Is there a gap in a chain that penalizes one entangled pair state?

Each site of an infinite chain has the states |0⟩, |1⟩, |2⟩, and H = Σhᵢ, where hᵢ acts on 2 consecutive sites as P₁ + P₂, with orthogonal projectors on
P₁: 2|02⟩ + |10⟩ + |21⟩
P₂: the span of |11⟩, |12⟩
Bound Δ, the infimum of the positive spectrum over all finite defects and domain walls between zero-energy states.

All bounds are rounded outwards (lower ones down, upper ones up). The percentage width comes from the printed bounds.

Up to period 3, the repeating patterns on which no term acts are 0 and 2.

Upper bounds. H maps a finite defect in such patterns only to other shapes and positions of it, and any positive level among these is at least Δ (z is the Bloch phase per step, tried at ±1). A search of hundreds of defects for low levels gave these examples:
- …000 1 222… cannot move. On it H = 1.
- …222 1 000… and …222 02 000… form a closed class, which travels in steps of 1. On it 6H = [[2+z+z⁻¹,2+2z⁻¹], [2+2z,4]]. At z = −1 there is 1 zero mode, and the next level is 2/3.
- …222 01 000… reaches more than 1000 shapes. Keeping 3, 10, 40, 200, 1000 of them, always adding the narrowest neighbour (widths up to 3, 4, 5, 7, 9), and minimizing ⟨H²⟩/⟨H⟩, which ignores zero modes, gives Δ ≤ 0.738, 0.310, 0.265, 0.23946, 0.23944.

On 3 sites, h₁+h₂ splits the strings on which it acts into connected classes:
002 010 021 101 211: [[4,2,2,0,0], [2,1,1,0,0], [2,1,5,2,2], [0,0,2,1,1], [0,0,2,1,7]]/6, characteristic polynomial x²(x − 1)(18x² − 36x + 13), eigenvalues 0 (×2), (6 − √10)/6, 1, (6 + √10)/6
011 (and 3 more with this spectrum): 1
020 100 202 210 221: [[4,2,0,2,0], [2,1,0,1,0], [0,0,4,2,2], [2,1,2,2,1], [0,0,2,1,1]]/6, eigenvalues 0 (×3), 5/6, 7/6
022 102 110 121 212: [[4,2,0,0,2], [2,5,2,2,1], [0,2,7,1,0], [0,2,1,7,0], [2,1,0,0,7]]/6, characteristic polynomial (3x − 2)(x − 1)(3x − 4)(2x² − 4x + 1), eigenvalues (2 − √2)/2, 2/3, 1, 4/3, …
111 (and 1 more with this spectrum): 2

A short certificate, checked exactly, is M = 0.26{h₁,h₂} + 0.46{h₂,h₃} + 0.28{h₃,h₄} + 0.5{h₁,h₃} + 0.5{h₂,h₄} + {h₁,h₄} + ΣᵢΣ_P aᵢ(P) Pᵢ ≥ 0, where h = ΣP:
projector | a₁, a₂, a₃, a₄ | 1 − Σa
P₁ | 0.11, 0.31, 0.33, 0.14 | 0.11
P₂ | 0.11, 0.35, 0.35, 0.08 | 0.11
The anticommutators have total weight 1 at each distance up to 3, as in H², and farther terms commute and have products ≥ 0. So the translates of M add up to at most H² − 0.11H, and Δ ≥ 0.11.

Lower bounds. Let εₘ be the least nonzero level of m consecutive terms with open ends. Terms more than 1 apart commute, so their products are ≥ 0, and ‖h‖ ≤ 1. Squaring the block and adding its translates, as Knabe did, then gives Δ ≥ (mεₘ − 1)/(m − 1). Gosset and Mozgunov's weights j(m + 1 − j) on the terms give (28/27)(ε₆ − 3/28) at m = 6. More flexibly, a semidefinite program makes Σᵢⱼhᵢhⱼ/(m − |i − j|) − γΣhᵢ/m + Y⊗1 − 1⊗Y ≥ 0 on the block, where Y acts on the excited states of m − 1 terms, within each class of strings that they connect. Over all translates Y cancels and only distant products are missing, so H² ≥ γH and Δ ≥ γ.
m | largest matrix | εₘ ≥ | in the class of | Knabe | Gosset–Mozgunov | unknowns in Y | γ | seconds
2 | 5 | 0.2928 | 022 | none | none | 3 | fails (≈ −0.34) | 0.02
3 | 15 | 0.2403 | 0020 | none | none | 30 | 0.156 | 0.1
4 | 29 | 0.2348 | 00201 | none | 0.0414 | 222 | 0.224 | 0.3
5 | 87 | 0.2339 | 002011 | 0.0423 | 0.0995 | 1535 | 0.23848 | 3
6 | 181 | 0.2339 | 0020111 | 0.0806 | 0.131 | – | not run | 0.3

What mattered at m = 5. Each version of that inequality is limited by a worst block state (uncertified), whose products at distance 0, 1, … add up to about the best γ, in units of its energy. With Y = 0 it has <1, 3, 29, 49, 19% of its energy on successive terms, whereas Y forces equal shares.
version | % of its energy in the leading parts of h | products by distance | γ
Y = 0 | P₁: 64, P₂: 36 | 1.0000, −1.0095, 0.0745, 0.0003, ≈0 | 0.0653
no products beyond distance 1 | P₁: 63, P₂: 37 | 1.0000, −0.9343 | 0.0657
full | P₁: 65, P₂: 35 | 1.000, −0.830, 0.066, 0.002, 0.0002 | 0.23848

So 0.23848 ≤ Δ ≤ 0.23944, a width of 0.40% of the upper bound.